Temple's bound by hand for the lowest S level of charges −2, −1, +8 with masses 5, 1, ∞

Particles 1, 2 and 3 have charges −2, −1, +8 and masses 5, 1, ∞, and move in continuous space. With ħ = 1,
H = p₁²/10 + p₂²/2 − 16/r₁ − 8/r₂ + 2/r₁₂,
where r₁ and r₂ are measured from particle 3.
The S sector has L = 0 and even parity. Its continuum starts at E∞ = −640, the 1s energy of the pair (1, 3). Enclose its lowest level E₁ with a single exponential, relative to the binding energy B = E∞ − E₁.

Bounds are rounded outwards (lower ones down, upper ones up). Gaps and the final percentages come from the printed numbers.

The next level. Removing the positive term 2/r₁₂ lowers the first levels to −672 (1s1s), −648 (1s2s) and −643.555… (1s3s). On 1s1s and 1s2s, r₁₂ has the matrix D ≈ [0.1887, −0.06958; −0.06958, 0.7503], and by Cauchy–Schwarz 1/r₁₂ is at least the operator that is D⁻¹ on them and 0 elsewhere (Bazley's projection). Adding 2D⁻¹ to their energies gives [−661.026, 1.018; 1.018, −645.240], with eigenvalues −661.09 and −645.17. 1s3s and the higher states stay put, so, rounding down, E₂ ≥ −645.2. With no level in between, (H − E₁)(H + 645.2) ≥ 0, which is Temple's E₁ ≥ ⟨H⟩ − σ²/(−645.2 − ⟨H⟩) for a state with ⟨H⟩ < −645.2 and variance σ².

An uncorrelated function. Take φ = exp(−80r₁ − 6r₂), with θᵢ the angle at particle i:
Hφ/φ = −658 − 2/r₂ + 2/r₁₂.
Here ⟨1/r₂⟩ = 6 and ⟨1/r₁₂⟩ ≈ 5.944, so ⟨H⟩ ≈ −658.000 − 12.000 + 11.888 = −658.112, which rounds up to −658.11. Also ⟨1/r₁₂²⟩ ≈ 68.96, ⟨1/r₂²⟩ = 72 and ⟨1/(r₂r₁₂)⟩ = 119520/1849. The covariances of 1/r₂ and 1/r₁₂ are
[36.00, 28.98; 28.98, 33.63].
Weighted by the coefficients in Hφ/φ, the diagonal gives 144.0 + 134.5 and the cross terms −231.8, so σ² ≈ 46.7. Subtracting 46.7/12.91 gives −661.73 ≤ E₁ ≤ −658.11.

A correlated function. Take φ = exp(−80r₁ − 6.5r₂ + 0.35r₁₂):
Hφ/φ = −661.1985 − 1.5/r₂ + 1.58/r₁₂ + 5.6 cos θ₁ + 2.275 cos θ₂.
Here ⟨1/r₂⟩ ≈ 6.15344, ⟨1/r₁₂⟩ ≈ 6.08610, ⟨cos θ₁⟩ ≈ 0.0804512 and ⟨cos θ₂⟩ ≈ 0.990169, so ⟨H⟩ ≈ −661.19850 − 9.23016 + 9.61604 + 0.45053 + 2.25263 = −658.10946, which rounds up to −658.109. The covariances of 1/r₂, 1/r₁₂, cos θ₁ and cos θ₂ are
[37.975, 30.284, 0.37855, −0.15744; 30.284, 35.105, −0.012094, −0.14886; 0.37855, −0.012094, 0.33181, −0.0018607; −0.15744, −0.14886, −0.0018607, 0.0020932].
Weighted by the coefficients in Hφ/φ, the diagonal gives 85.444 + 87.636 + 10.406 + 0.011 and the cross terms −150.163, so σ² ≈ 33.33. Subtracting 33.33/12.909 gives −660.70 ≤ E₁ ≤ −658.109.

For scale, a separate calculation with 111 Hylleraas terms gives −658.12612 ≤ E₁ ≤ −658.12546, whose upper end gives B ≈ 18.1. These are several choices of exp(−αr₁ − βr₂ + γr₁₂), some tuned on a coarse grid:
choice | α, β, γ | E₁ ≤ | σ² | E₁ ≥ | gap/B
hydrogenic | 80, 8, 0 | −656.25 | 231 | −677.2 | 1.2
tuned for ⟨H⟩ at γ = 0 | 80, 6, 0 | −658.11 | 46.7 | −661.73 | 0.20
tuned for Temple at γ = 0 | 80, 6, 0 | −658.11 | 46.7 | −661.73 | 0.20
tuned for ⟨H⟩ | 80, 6, 0 | −658.11 | 46.7 | −661.73 | 0.20
tuned for Temple | 80, 6.5, 0.35 | −658.109 | 33.33 | −660.70 | 0.14
exact cusps | 80, 8, 5/3 | −657.83 | 234 | −676.4 | 1.0

One more term, ψ = (1 + t f) exp(−80r₁ − 6.5r₂ + 0.35r₁₂), with t chosen for the lower bound:
f | t | E₁ ≤ | σ² | E₁ ≥ | gap/B
r₁₂² | −0.33 | −658.079 | 30.1 | −660.42 | 0.13
r₁r₂ cos θ₃ | 0.91 | −658.11 | 27.5 | −660.25 | 0.12
r₂² | 2.1 | −657.71 | 33.53 | −660.40 | 0.15
The table leaves out f = r₁₂, (r₁ − r₂)², r₁r₂, r₁, r₂ and (r₁₂ − r₂), each of which removes under 3% of the lower bound's error. For f = r₁r₂ cos θ₃, in Lehmann's form, E₁ ≥ −645.2 + ‖(H + 645.2)ψ‖²/⟨ψ|H + 645.2|ψ⟩ ≈ −645.2 − (200.0 − 12.45t + 6.857t²)/(12.91 + 0.01329t − 0.008001t²), which at t = 0.91 is at least −660.25.

Measured from −658.12546, that function's upper bound is 0.085% of B higher and its lower bound 12% lower, against 77% without repulsion. Bazley's small matrix itself gives E₁ ≥ −661.1, which is 16% lower.